Ising model on the stretched triangular lattice, with J₁, J₂, W₁, W₂ and h

The infinite stretched triangular lattice consists of the integer points (x, y) with x + y even, with metric R² = x² + 5y². Each site has a spin σ = ±1, and H = Σ J σᵢσⱼ + Σ W σᵢσⱼσₖ − Σ h σᵢ, counting each pair once, with couplings labelled by symmetry class. W₁ acts on every image of the triangle (0,0), (2,0), (1,1) (2 per site). W₂ acts on every image of the triangle (−2,0), (0,0), (1,1) (4 per site).

class | R² | example | pairs per site
1 | 4 | (0,0) to (2,0) | 1
2 | 6 | (0,0) to (1,1) | 2

Bound the ground-state energy per site, E₀, for (J₁, J₂, W₁, W₂, h) = (3, 2, 1, 1, 1), (3, −1, −1, 1, 1) and (10, 5, −2, −1, 10).

With spatial averages M = ⟨σ⟩, C = ⟨σᵢσⱼ⟩ and T = ⟨σᵢσⱼσₖ⟩, the energy per site is E = J₁C₁ + 2J₂C₂ + 2W₁T₁ + 4W₂T₂ − hM. An inequality that holds in every state of a small cluster can be averaged over all the cluster's symmetry images. That makes it a linear constraint on these moments in any configuration, periodic or not. Below, a, b, c, … are the values on a cluster's sites, in order, and brackets give the classes of their pairs. Each step adds a constraint that the last optimum violates, and minimizes E again. The steps were picked from a wider search, with the final certificate known.

For (3, 2, 1, 1, 1), E = −M + 3C₁ + 4C₂ + 2T₁ + 4T₂. Term by term, E ≥ −14 at the moments (M, C₁, C₂, T₁, T₂) = (1, −1, −1, −1, −1).
On the pair a (0,0), b (1,1) [in class 2], L₁ = ⟨(1−a)(1−b)⟩ = 1 − 2M + C₂ ≥ 0. It was −2 at the last optimum; now linear programming gives E ≥ −13 at (0, −1, −1, −1, −1).
On the triangle a (0,0), b (2,0), c (1,1) [ab in class 1; ac, bc in 2], ⟨(a+b+c)²⟩ = 3 + 2C₁ + 4C₂ ≥ 1, as the sum is odd, so L₂ = 1 + C₁ + 2C₂ ≥ 0. It was −2; now E ≥ −19/2 at (1/2, −1, 0, −1, −1).
On (0,0), (2,0) [in class 1], L₃ = ⟨(1−a)(1−b)⟩ = 1 − 2M + C₁ ≥ 0. It was −1; now E ≥ −9 at (0, −1, 0, −1, −1).
On (−2,0), (0,0), (1,1) [ab in class 1; abc in T₂], ⟨(1−a)(1−b)(1+c) + (1+a)(1+b)(1+c)⟩ = 2 + 2M + 2C₁ + 2T₂, so L₄ = 1 + M + C₁ + T₂ ≥ 0. It was −1; now E ≥ −26/3 at (1/3, −1/3, −1/3, −1, −1).
On the parallelogram a (0,0), b (2,0), c (−1,1), d (1,1), add these lines, whose means follow the arrows:
  b + c → 2M
  ab + cd → 2C₁
  2ad + ac + bd → 4C₂
  abd + acd → 2T₁
  2(abc + bcd) → 4T₂
Over 2⁴ states the least sum is −2, so L₅ = 1 + M + C₁ + 2C₂ + T₁ + 2T₂ ≥ 0. It was −8/3; now E ≥ −26/7 at (5/7, 3/7, 3/7, −1, −1).
On (−2,0), (0,0), (1,1) [bc in class 2; abc in T₂], ⟨(1−a)(1−b)(1+c) + (1−a)(1+b)(1−c)⟩ = 2 − 2M − 2C₂ + 2T₂, so L₆ = 1 − M − C₂ + T₂ ≥ 0. It was −8/7; now E ≥ −46/13 at (7/13, 1/13, 1/13, −1, −5/13).
On (0,0), (2,0), (1,1) [ab in class 1; abc in T₁], ⟨(1−a)(1+b)(1−c) + (1+a)(1−b)(1−c)⟩ = 2 − 2M − 2C₁ + 2T₁, so L₇ = 1 − M − C₁ + T₁ ≥ 0. It was −8/13; now E ≥ −7/2 at (1/2, 0, 0, −1/2, −1/2).
The certificate is E + 7/2 = (1/4)L₁ + (9/8)L₃ + (31/16)L₅ + (1/8)L₆ + (1/16)L₇, in which no term is negative. From above, a search of periodic cells suggests σ = −1 only at (0,0), with periods (4,0), (2,2) (4-site cell). Per cell 2 of 4 and 4 of 8 pairs are antiparallel, which matches the optimum, so E₀ = −7/2.
Relative to the ordering energy (a uniformly random configuration’s energy minus this one’s), 7/2, the gap went 300%, 271%, 171%, 157%, 148%, 6.1%, 1.1%, 0, and dropping one constraint reopens it to 14% (L₁), 40% (L₃), 148% (L₅), 2.9% (L₆) or 1.1% (L₇). For general couplings the multipliers are (4J₂ + 4W₂ + h − 2J₁ − 6W₁)/4 on L₁, (6J₁ − 4J₂ + 10W₁ − 12W₂ + h)/8 on L₃, (2J₁ + 4J₂ + 6W₁ + 12W₂ − h)/16 on L₅, (20W₂ + h − 2J₁ − 4J₂ − 6W₁)/8 on L₆ and (26W₁ + h − 2J₁ − 4J₂ − 12W₂)/16 on L₇. Varying h alone, the proof holds for 0 ≤ h ≤ 32. Above 32 the structure is beaten by σ = +1 everywhere, with moments (1, 1, 1, 1, 1).

For (3, −1, −1, 1, 1), E = −M + 3C₁ − 2C₂ − 2T₁ + 4T₂. With L₁ to L₇, E ≥ −7 at (0, −1, 1, 1, 0).
On the sites of L₂, (a+b−c)² ≥ 1 gives L₈ = 1 + C₁ − 2C₂ ≥ 0. It was −2; now E ≥ −34/5 at (1/5, −3/5, 1/5, 1, −3/5).
On (0,0), (2,0), (1,1) [ab in 1; ac, bc in 2; abc in T₁], L₉ = ⟨(1+a)(1+b)(1−c)⟩ = 1 + M + C₁ − 2C₂ − T₁ ≥ 0. It was −4/5; now E ≥ −74/11 at (3/11, −5/11, −1/11, 1, −9/11).
On the sites of L₉, L₁₀ = ⟨(1−a)(1−b)(1−c)⟩ = 1 − 3M + C₁ + 2C₂ − T₁ ≥ 0. It was −16/11; now E ≥ −6 at (0, 0, 0, 1, −1).
On the sites of L₅, add:
  −(b + c) → −2M
  −(ab + cd) → −2C₁
  2ad − (ac + bd) → 0, in class 2
  −(abd + acd) → −2T₁
  2(abc + bcd) → 4T₂
Over 2⁴ states the least sum is −2, so L₁₁ = 1 − M − C₁ − T₁ + 2T₂ ≥ 0. It was −2; now E ≥ −26/5 at (1/5, −3/5, 1/5, 1/5, −3/5).
The certificate is E + 26/5 = (13/10)L₃ + (9/5)L₄ + (1/10)L₈ + (9/10)L₉ + (11/10)L₁₁. Take σ = −1 only where x ≡ 0, 1 mod 5 (5-site cell). Per cell 4 of 5 and 4 of 10 pairs are antiparallel, which matches the optimum, so E₀ = −26/5.
Relative to the ordering energy, 26/5, the gap went 35%, 31%, 29%, 15%, 0, and dropping one constraint reopens it to 5.1% (L₉) or 15% (L₁₁). Dropping just L₃, L₄ or L₈ costs nothing. As M = 1/5 − (3/10)L₃ + (1/5)L₄ − (1/10)L₈ + (1/10)L₉ − (1/10)L₁₁, any configuration within ε of E₀ has 1/5 − ε ≤ M ≤ 1/5 + (1/9)ε.

For (10, 5, −2, −1, 10), E = −10M + 10C₁ + 10C₂ − 4T₁ − 4T₂. With L₁ to L₁₁, E ≥ −14 at (0, −1, 0, 0, 1).
On the sites of L₄, ⟨(1−a)(1−b)(1−c) + (1+a)(1+b)(1−c)⟩ = 2 − 2M + 2C₁ − 2T₂, so L₁₂ = 1 − M + C₁ − T₂ ≥ 0. It was −1; now E ≥ −34/3 at (−1/3, −1/3, −1/3, 1, 1).
On the sites of L₅, add:
  −(b + c) → −2M
  ab + cd → 2C₁
  2ad + ac + bd → 4C₂
  −(abd + acd) → −2T₁
  −2(abc + bcd) → −4T₂
Over 2⁴ states the least sum is −2, so L₁₃ = 1 − M + C₁ + 2C₂ − T₁ − 2T₂ ≥ 0. It was −8/3; now E ≥ −10 at (0, −1, 0, 0, 0).
The certificate is E + 10 = L₂ + L₃ + 2L₁₀ + 2L₁₃ + 4(1 + C₁). Take σ = −1 only where x − y ≡ 0 mod 4 (2-site cell). Per cell 2 of 2 and 2 of 4 pairs are antiparallel, which matches the optimum, so E₀ = −10.
Relative to the ordering energy, 10, the gap went 40%, 13%, 0, and dropping one constraint reopens it to 11% (L₁₀) or 13% (L₁₃). Dropping just L₂ or L₃ costs nothing. The simpler choice of σ = +1 everywhere has moments (1, 1, 1, 1, 1), so the certificate's nonzero terms are L₂ = 4 and 1 + C₁ = 2, and it lies 4 + 4·2 = 12 above the lower bound.

The searches whose results were kept took 0.9 s.